Barta's bound for the Heisenberg model on an 11-site fragment of the body-centred cubic lattice

For 11 spins 1/2, H = Σ Sᵢ·Sⱼ over 14 bonds: 1–2, 2–5, 2–6, 3–5, 3–6, 4–7, 5–8, 6–8, 7–9, 7–10, 8–9, 8–10, 9–11, 10–11. Bound the lowest energy E with total Sᶻ = 1/2, and the step from E to the lowest energy with Sᶻ = 3/2.

Bounds are rounded outwards (lower ones down, upper ones up) unless marked “about”. Errors and the step's range come from the printed bounds.

Rotating the sublattice {2,3,7,8,11} by π about z (Marshall) makes every exchange element −1/2, so E ≥ min Hψ/ψ for any ψ > 0 on the 462 configurations with 5 spins down. By Lieb–Mattis the ground state has spin (6 − 5)/2 = 1/2, so E is its energy. If a counts antiparallel bonds, ψ = 1 has Hψ/ψ = 3.5 − a. As a is at most 14 and averages 14×2×5×6/(11×10) = 84/11, −10.5 ≤ E ≤ −4.136.

Take ψ = tᵃ with t = 1.31. Exchanging an antiparallel bond's spins adds −½t^(the change in a) to the diagonal energy. The worst configuration at each a:
a | configurations | down spins of the worst | Hψ/ψ
14 | 1 | {2,3,7,8,11} | −3.5 − ½(2t⁻² + 4t⁻³ + 4t⁻⁴ + 4t⁻⁵) ≥ −6.170
13 | 2 | {1,5,6,9,10} | −3 − ½(3t⁻² + 4t⁻³ + 2t⁻⁴ + 4t⁻⁵) ≥ −5.622
12 | 4 | {2,3,4,9,10} | −2.5 − ½(4t⁻¹ + 4t⁻² + 2t⁻³ + 2t⁻⁴) ≥ −5.977
11 | 24 | {2,3,7,8,9} | −2 − ½(t³ + 2 + t⁻¹ + t⁻² + 4t⁻³ + 2t⁻⁴) ≥ −6.027
10 | 29 | {2,3,7,9,10} | −1.5 − ½(t² + 2t + 4t⁻¹ + 3t⁻²) ≥ −6.069
9 | 54 | {2,3,5,7,11} | −1 − ½(t⁵ + t + 2 + 2t⁻¹ + 3t⁻²) ≥ −6.222
8 | 124 | {1,4,5,8,9} | −0.5 − ½(2t³ + 2t + 4) ≥ −6.059
7 | 118 | {2,3,4,5,11} | −½(t⁵ + t² + 3t + 2) ≥ −5.753
6 | 70 | {2,5,6,8,9} | 0.5 − ½(t⁵ + 2t² + 3t) ≥ −5.111
5 | 24 | {3,5,6,8,9} | 1 − ½(t⁵ + 3t² + t) ≥ −4.159
4 | 8 | {1…5} | 1.5 − ½(t⁵ + 2t² + t) ≥ −2.801
3 | 2 | {2,3,5,6,8} | 2 − ½(2t³ + t²) ≥ −1.107
2 | 2 | {1,2,3,5,6} | 2.5 − ½(2t³) ≥ 0.251
So E ≥ −6.222. Raising t worsens the row a = 9, and lowering it a = 14. Numerically, those values of a hold 13% and 19% of the true state's weight.

For comparison, H is the sum of the stars of 2, 3 and 4 bonds around {2,3,7,8,11}, with the minima −(2 + 2)/4, −(3 + 2)/4 and −(4 + 2)/4, so E ≥ −2×1 − 2×1.25 − 1.5 = −6.

The eigenvector certifies −5.58643 ≤ E ≤ −5.58642. Barta's and Rayleigh's bounds, each optimized, with parameters counted after symmetry and errors relative to that upper end:
  tᵃ (1 parameter): −6.198 (11%) and −5.290 (5.3%)
  a factor per bond and site (8 parameters): −5.842 (4.6%) and −5.458 (2.3%)
  + pairs at distance 2 (14 parameters): −5.771 (3.3%) and −5.536 (0.90%)
  + all pairs (20 parameters): −5.724 (2.5%) and −5.574 (0.22%)
Rayleigh's best t is about 1.423, and at its unrounded value Barta's bound is about −7.1.

With 4 spins down, such functions give [−5.061, −4.9064]. So by them alone the step lies between −5.061 + 5.574 = 0.513 and −4.9064 + 5.724 = 0.8176. That sector's eigenvector certifies [−4.91480, −4.91479], and the two eigenvectors narrow the difference to [0.67162, 0.67164].